Onsager's lower bound for Ta⁶⁺

The tantalum ion Ta⁶⁺ has 67 electrons and a fixed nucleus, with H = Σᵢ(−½∇ᵢ² − 73/rᵢ) + W (continuum, nonrelativistic, atomic units), where W sums 1/rᵢⱼ over 2211 pairs. Bound its lowest energy E by replacing W with a one-electron potential.

Bounds are rounded outwards (lower ones down, upper ones up). Gaps and percentages come from the printed numbers.

The Hartree–Fock determinant [Kr] 4d¹⁰ 4f¹⁴ 5s² 5p⁵ ²P° gives E ≤ −14791. Its repulsion, 5464, is a spherical Hartree energy of 5758 less X = 294 for exchange and self-interaction. Dropping W leaves hydrogenic shells with 2, 8, 18, 32 and 7 electrons, so E ≥ −73²(2/2 + 8/8 + 18/18 + 32/32 + 7/50) ≥ −22063.

Smear each electron into a unit cloud ∝ exp(−|x − xᵢ|²/s²). By Newton's theorem two clouds repel by at most 1/rᵢⱼ, and the 67 clouds minus any screening charge σ have positive Coulomb energy, a square that we drop. If σ is a sum of Gaussians with charges q and radii a,

W ≥ Σᵢu(rᵢ) − D,  u(r) = Σq erf(r/√(a² + s²))/r − 1/(√(2π)s),  D = ΣΣqq′/√(π(a² + a′²)).

The electrons are now independent, so E is at least the sum of the 67 lowest levels of −½∇² − 73/r + u, less D. One Gaussian, with q = 51.2, a = 0.22 and s = 0.066, makes u = 51.2 erf(r/√0.052756)/r − 1/(0.066√(2π)) and D = 51.2²/(0.22√(2π)) ≤ 4753.66. Sturm counts bound the levels from below, per electron: 1s² −2419.91, 2s² −432.51, 2p⁶ −429.24, 3s² −102.18, 3p⁶ −96.95, 3d¹⁰ −85.40, 4s² −37.93, 4p⁶ −35.18, 4d¹⁰ −29.56, 5s² −22.92, 5p⁶ −21.77, 4f¹³ −21.57, so E ≥ −10959.75 − 4753.66 ≥ −15714.

Mean radii run from 0.021 to 1.3, so let each electron take, at each r, the allowed s that makes u largest. Each row refits the parameters (the first four rows start from the later ones), and its gap is measured from −14791.

Gaussians in σ | total charge | allowed widths | E ≥ | gap | gap/X | seconds
1 | 51.2 | 0.066 | −15714 | 923 | 3.14 | 1
4 | 67.1 | 0.053 | −15379 | 588 | 2.00 | 1
4 | 67 | 0.032, 0.11 | −15178 | 387 | 1.32 | 2
5 | 67.15 | 0.024, 0.057, 0.15 | −15125 | 334 | 1.14 | 2
1 | 51.2 | all | −15531 | 740 | 2.52 | 0.8
2 | 62.7 | all | −15120 | 329 | 1.12 | 1
3 | 64.9 | all | −15081 | 290 | 0.986 | 2
4 | 66.7 | all | −15077 | 286 | 0.973 | 4
5 | 66.8 | all | −15075 | 284 | 0.966 | 5

Of the first row's gap, more Gaussians alone remove 36%, free widths alone 20%, and both 69%.

With the single width 0.053, (q, a) = (6, 0.065), (16.5, 0.14), (29.6, 0.4), (15, 0.94) gives D ≤ 5376.79 and, per electron, the lower bounds 1s² −2369.35, 2s² −402.47, 2p⁶ −394.02, 3s² −96.86, 3p⁶ −90.47, 3d¹⁰ −75.90, 4s² −26.56, 4p⁶ −23.70, 4d¹⁰ −17.93, 5s² −11.80, 5p⁶ −10.95, 4f¹³ −10.35, so E ≥ −10001.77 − 5376.79 ≥ −15379.

The last row's (q, a) = (1.7, 0.02), (5.3, 0.056), (15.3, 0.14), (31.5, 0.4), (13, 0.91) gives D ≤ 5695.66 (the unrounded sum of self-energies near 57.6, 200, 667, 990, 74.1 and cross terms near 171, 208, 151, 27.4, 607, 466, 85.3, 1283, 244, 465). At a few radii, with one term for each Gaussian and the smeared electron's self-energy last, adding the terms as rounded:

r | best s | u(r) | screened charge 73 − ru
0.01 | 0.014 | 74 + 103 + 122 + 89 + 16 − 28 = 376 | 69.2
0.03 | 0.019 | 50 + 93 + 120 + 89 + 16 − 21 = 347 | 62.6
0.1 | 0.040 | 17.0 + 50.9 + 102.3 + 86.6 + 16.0 − 10.0 = 262.8 | 46.7
0.3 | 0.094 | 5.7 + 17.7 + 50.4 + 73.3 + 15.5 − 4.2 = 158.4 | 25.5
1 | 0.32 | 1.70 + 5.30 + 15.30 + 31.32 + 11.15 − 1.25 = 63.52 | 9.5
3 | 1.2 | 0.57 + 1.77 + 5.10 + 10.49 + 4.31 − 0.33 = 21.91 | 7.3

Its lowest levels, beside those of the bare nucleus:

subshell | electrons | −73²/2n² | level ≥ | running sum
1s | 2 | −2665 | −2303.91 | −4607.82
2s | 2 | −666 | −384.24 | −5376.30
2p | 6 | −666 | −369.79 | −7595.04
3s | 2 | −296 | −91.06 | −7777.16
3p | 6 | −296 | −84.08 | −8281.64
3d | 10 | −296 | −70.69 | −8988.54
4s | 2 | −167 | −21.26 | −9031.06
4p | 6 | −167 | −18.28 | −9140.74
4d | 10 | −167 | −12.74 | −9268.14
5s | 2 | −107 | −5.73 | −9279.60
4f | 14 | −167 | −5.40 | −9355.20
5p | 5 | −107 | −4.78 | −9379.10

So E ≥ −9379.10 − 5695.66 ≥ −15075, and the gap of 284 is 1.9% of the upper bound's size and 5.2% of the repulsion. Deleting each Gaussian in turn, without refitting, costs 63, 291, 1051, 1302 and 86.

Evaluating each step in the determinant splits the gap (uncertified):

source | first row | last row
smearing | 371 | 123
square: clouds about their spherical mean | 224 | 157
square: that mean minus σ | 266 | 1
the rest: orbital relaxation, mesh and rounding | 62 | 3

The hole energy, u minus the potential of σ, stands in for exchange. Per electron:

orbital | ⟨r⟩ | s there | exchange | hole energy | ratio
1s | 0.021 | 0.016 | −25.5 | −38.9 | 1.5
2s | 0.088 | 0.036 | −10.4 | −18.2 | 1.8
2p | 0.074 | 0.032 | −10.4 | −20.1 | 1.9
3s | 0.22 | 0.072 | −5.18 | −9.39 | 1.8
3p | 0.21 | 0.069 | −5.04 | −9.87 | 2.0
3d | 0.19 | 0.064 | −4.86 | −10.4 | 2.1
4s | 0.50 | 0.14 | −2.67 | −4.85 | 1.8
4p | 0.51 | 0.15 | −2.51 | −4.82 | 1.9
4d | 0.53 | 0.15 | −2.21 | −4.63 | 2.1
4f | 0.60 | 0.17 | −1.67 | −3.99 | 2.4
5s | 1.2 | 0.41 | −0.813 | −1.81 | 2.2
5p | 1.3 | 0.45 | −0.679 | −1.65 | 2.4

Summed over the determinant's electrons, hole energies overshoot exchange by 27, 74, 93, 75 and 6.8 in shells n = 1, 2, 3, 4 and 5. The gap is 66 times the 5p orbital's binding energy, 4.30, far too coarse for ionization energies.